Free energy of a mixed-spin Heisenberg cluster of six sites

Quantum spins a, d of size 2 and b, c, e, f of size 1/2 have H = ΣJ S·S′ = a·b + a·c + d·e + d·f − (a·d + b·c + e·f). With ħ and Boltzmann's constant 1, bound F = −T ln Z at T = 3.

Bounds are rounded outwards (lower ones down, upper ones up), and the gaps between them come from the printed numbers.

There are 5² × 2⁴ = 400 states. With X = S(S + 1) = 6 and 3/4, the means mₙ of Hⁿ over them are m₁ = 0, m₂ = ΣJ²XX′/3 = (4×(3/4)×6 + 6² + 2×(3/4)²)/3 = 147/8 and, with two triangles, abc and def, m₃ = (2/3)ΣΠ(JX) − ΣJ³XX′/6 = (2/3)(−2×27/8) − (−153/8)/6 = −21/16. Exact integer traces give the next ones as 30903/40, −13785/32, 28175169/640, −81142131/1280.

Adding angular momenta, a·(b + c) ≥ −3, −a·d ≥ −4, −b·c ≥ −1/4, d·(e + f) ≥ −3 and −e·f ≥ −1/4, so H ≥ −21/2. Likewise a·(b + c) ≤ 2, −a·d ≤ 6, −b·c ≤ 3/4, d·(e + f) ≤ 2 and −e·f ≤ 3/4, so H ≤ 23/2.

Z/400 is the mean over the spectrum of φ(x) = exp(−(1/3)x), whose derivatives alternate in sign. A Gauss, Radau or Lobatto rule replaces the spectrum by a few weighted nodes with the same first K moments. It fixes none, one or both of those two ends as nodes, and the others are the roots of an orthogonal polynomial. By Hermite's remainder it overestimates Z if it has a node at −21/2, and otherwise underestimates it.
K = 2: Radau gives (1/7) φ(−21/2) + (6/7) φ(7/4) ≈ 4.731 + 0.478, so F ≥ −22.926.
   Radau gives 0.8780 φ(−147/92) + (147/1205) φ(23/2) ≈ 1.4956 + 0.0026, so F ≤ −19.187.
K = 3: Lobatto gives 0.087516 φ(−21/2) + 0.84674 φ(5/26) + (81/1232) φ(23/2) ≈ 2.8981 + 0.7942 + 0.0014, so F ≥ −21.895.
   Gauss, from the roots of 56x² + 4x − 1029, gives 0.49583 φ(−4.3225) + 0.5042 φ(4.251) ≈ 2.0945 + 0.1222, so F ≤ −20.362.
K = 4: Radau, from the roots of 11340x² − 30112x − 154259, gives 0.03832 φ(−21/2) + 0.59238 φ(−2.5922) + 0.3693 φ(5.248) ≈ 1.2690 + 1.4056 + 0.0642, so F ≥ −20.997.
   Radau, from the roots of 299740x² + 732616x − 4371339, gives 0.3758623 φ(−5.231732) + 0.598130 φ(2.78756) + 0.02601 φ(23/2) ≈ 2.14981 + 0.23619 + 0.00056, so F ≤ −20.583.
K = 5: Lobatto, from the roots of 1457120x² − 775530x − 20416267, gives 0.02735 φ(−21/2) + 0.49658 φ(−3.4865) + 0.4620 φ(4.019) + 0.01408 φ(23/2) ≈ 0.906 + 1.587 + 0.121 + 0.0003, so F ≥ −20.858.
   Gauss, from the roots of x³ + 0.8083x² − 41.99x − 13.54, gives 0.19625 φ(−6.740) + 0.56328 φ(−0.3213) + 0.24047 φ(6.253) ≈ 1.856 + 0.627 + 0.030, so F ≤ −20.738.
K = 6: Radau, from the roots of x³ − 2.870x² − 32.22x + 36.50, gives 0.015968 φ(−21/2) + 0.31236 φ(−5.012) + 0.49494 φ(1.069) + 0.17673 φ(6.813) ≈ 0.529 + 1.660 + 0.347 + 0.018, so F ≥ −20.788.
   Radau, from the roots of x³ + 3.4323x² − 35.574x − 51.807, gives 0.14351 φ(−7.324) + 0.52786 φ(−1.350) + 0.32206 φ(5.241) + 0.0065712 φ(23/2) ≈ 1.649 + 0.828 + 0.056 + 0.0001, so F ≤ −20.762.

Twenty traces took 0.05 s. Gaps are relative to −T ln 400 − F, which is 2.80 at the last row's midpoint, and K = 11 is skipped.
K | F ≥ | F ≤ | gap
6 | −20.788 | −20.762 | 0.93%
7 | −20.7795 | −20.7740 | 0.20%
8 | −20.77628 | −20.77535 | 0.033%
9 | −20.77601 | −20.77585 | 0.0057%
10 | −20.775910 | −20.775888 | 0.00079%
12 | −20.77590058 | −20.77590023 | 1.3×10⁻⁵%
For the lower bound at K = 6, the floor −9.88 from a certified diagonalization gives −20.785.

The susceptibility has χT = tr M²e^(−H/T)/Z, with M = ΣSᶻ. The same rules bound that trace, on the spectrum weighted by M², and it is divided by the opposite bound on Z. The mean of M² over all states is ΣX/3 = 5, that of M²H is (2/9)ΣJXX′ = −17/4, and higher powers of H give 275/4, −9649/80, 186469/80, −1944333/320. With K = 12:
T | F ≥ | F ≤ | χT ≥ | χT ≤
12 | −72.660 | −72.659 | 5.264 | 5.265
6 | −37.444 | −37.443 | 5.332 | 5.333
3 | −20.776 | −20.775 | 4.981 | 4.982
3/2 | −13.707 | −13.706 | 3.724 | 3.727
3/4 | −11.28 | −11.24 | 2.34 | 2.56